Traces of powers of H for the transverse-field Ising model on an open chain of four sites

Each site has a spin ½ with Pauli matrices X, Y, Z, and a string is a product of these. From symmetries and four moments of the spectrum, bound the lowest eigenvalue E₀ of
  H = 2Z₁Z₂ + Z₂Z₃ − Z₃Z₄ − 2X₁ − X₂ − X₃ − X₄

Bounds are rounded outwards (lower ones down, upper ones up). Percentages come from the rounded numbers as printed.

Let τ be the trace divided by 16, which picks out the constant term. Then τ(H) = 0 and τ(H²) = 4 + 1 + 1 + 4 + 1 + 1 + 1 = 13. The commuting pairs give
  2(2Z₁Z₂)(Z₂Z₃) = 4Z₁Z₃
  2(2Z₁Z₂)(−Z₃Z₄) = −4Z₁Z₂Z₃Z₄
  2(2Z₁Z₂)(−X₃) = −4Z₁Z₂X₃
  2(2Z₁Z₂)(−X₄) = −4Z₁Z₂X₄
  2(Z₂Z₃)(−Z₃Z₄) = −2Z₂Z₄
  2(Z₂Z₃)(−2X₁) = −4X₁Z₂Z₃
  2(Z₂Z₃)(−X₄) = −2Z₂Z₃X₄
  2(−Z₃Z₄)(−2X₁) = 4X₁Z₃Z₄
  2(−Z₃Z₄)(−X₂) = 2X₂Z₃Z₄
  2(−2X₁)(−X₂) = 4X₁X₂
  2(−2X₁)(−X₃) = 4X₁X₃
  2(−2X₁)(−X₄) = 4X₁X₄
  2(−X₂)(−X₃) = 2X₂X₃
  2(−X₂)(−X₄) = 2X₂X₄
  2(−X₃)(−X₄) = 2X₃X₄
so H² = 13 + 4Z₁Z₃ − 4Z₁Z₂Z₃Z₄ − 4Z₁Z₂X₃ − 4Z₁Z₂X₄ − 2Z₂Z₄ − 4X₁Z₂Z₃ − 2Z₂Z₃X₄ + 4X₁Z₃Z₄ + 2X₂Z₃Z₄ + 4X₁X₂ + 4X₁X₃ + 4X₁X₄ + 2X₂X₃ + 2X₂X₄ + 2X₃X₄. Pairing equal strings, τ(H³) = 0 and τ(H⁴) = 13² + 4² + 4² + 4² + 4² + 2² + 4² + 2² + 4² + 2² + 4² + 4² + 4² + 2² + 2² + 2² = 337.

By Samuelson's inequality, a value taken by a fraction w of a list is within √(variance·(1/w − 1)) of its mean. With w = 1/16, E₀ ≥ −√(13·15) = −√195 ≥ −13.9643.

The string Y₁Z₂Y₃Z₄ anticommutes with every term, so −E₀ is a level of equal multiplicity, and E₀² fills at least 1/8 of the spectrum of H². For H², the variance is τ(H⁴) − τ(H²)². Here the mean is 13 and the variance is 337 − 169 = 168. So E₀² ≤ 13 + √(168·7) = 13 + 14√6, and E₀ ≥ −6.877.

The best mixed state proportional to (H − b)² has as its energy the lower root of τ(H²)x² − τ(H³)x − τ(H²)². From 13x² − 169 = 0, E₀ ≤ −√13 ≤ −3.6055. To do better, start from the state with X₁ = X₂ = X₃ = X₄ = 1. With c = cos θ and s = sin θ, U = exp(iθG/2) has U†PU = cP + i·sPG if P anticommutes with G. Apply U in turn for
  G = Y₁Z₂, c₁ = 4/5, s₁ = −3/5
  G = Z₂Y₃, c₂ = 15/17, s₂ = −8/17
  G = Z₃Y₄, c₃ = 15/17, s₃ = 8/17
Only products of the fixed strings have nonzero means in the starting state, so ⟨Z₁Z₂⟩ = s₁ = −3/5, ⟨Z₂Z₃⟩ = s₂ = −8/17, ⟨Z₃Z₄⟩ = s₃ = 8/17, ⟨X₁⟩ = c₁ = 4/5, ⟨X₂⟩ = c₁c₂ = 12/17, ⟨X₃⟩ = c₂c₃ = 225/289, ⟨X₄⟩ = c₃ = 15/17. This gives ⟨H⟩ = 2·(−3/5) − 8/17 − 8/17 − 2·(4/5) − 12/17 − 225/289 − 15/17 = −8826/1445 ≤ −6.1079.

Hence −6.877 ≤ E₀ ≤ −6.1079, a gap of 13% of the trial energy's depth below the spectrum's mean (at 0). Numerically (uncertified) E₀ ≈ −6.1368, so the lower bound has 96% of the slack.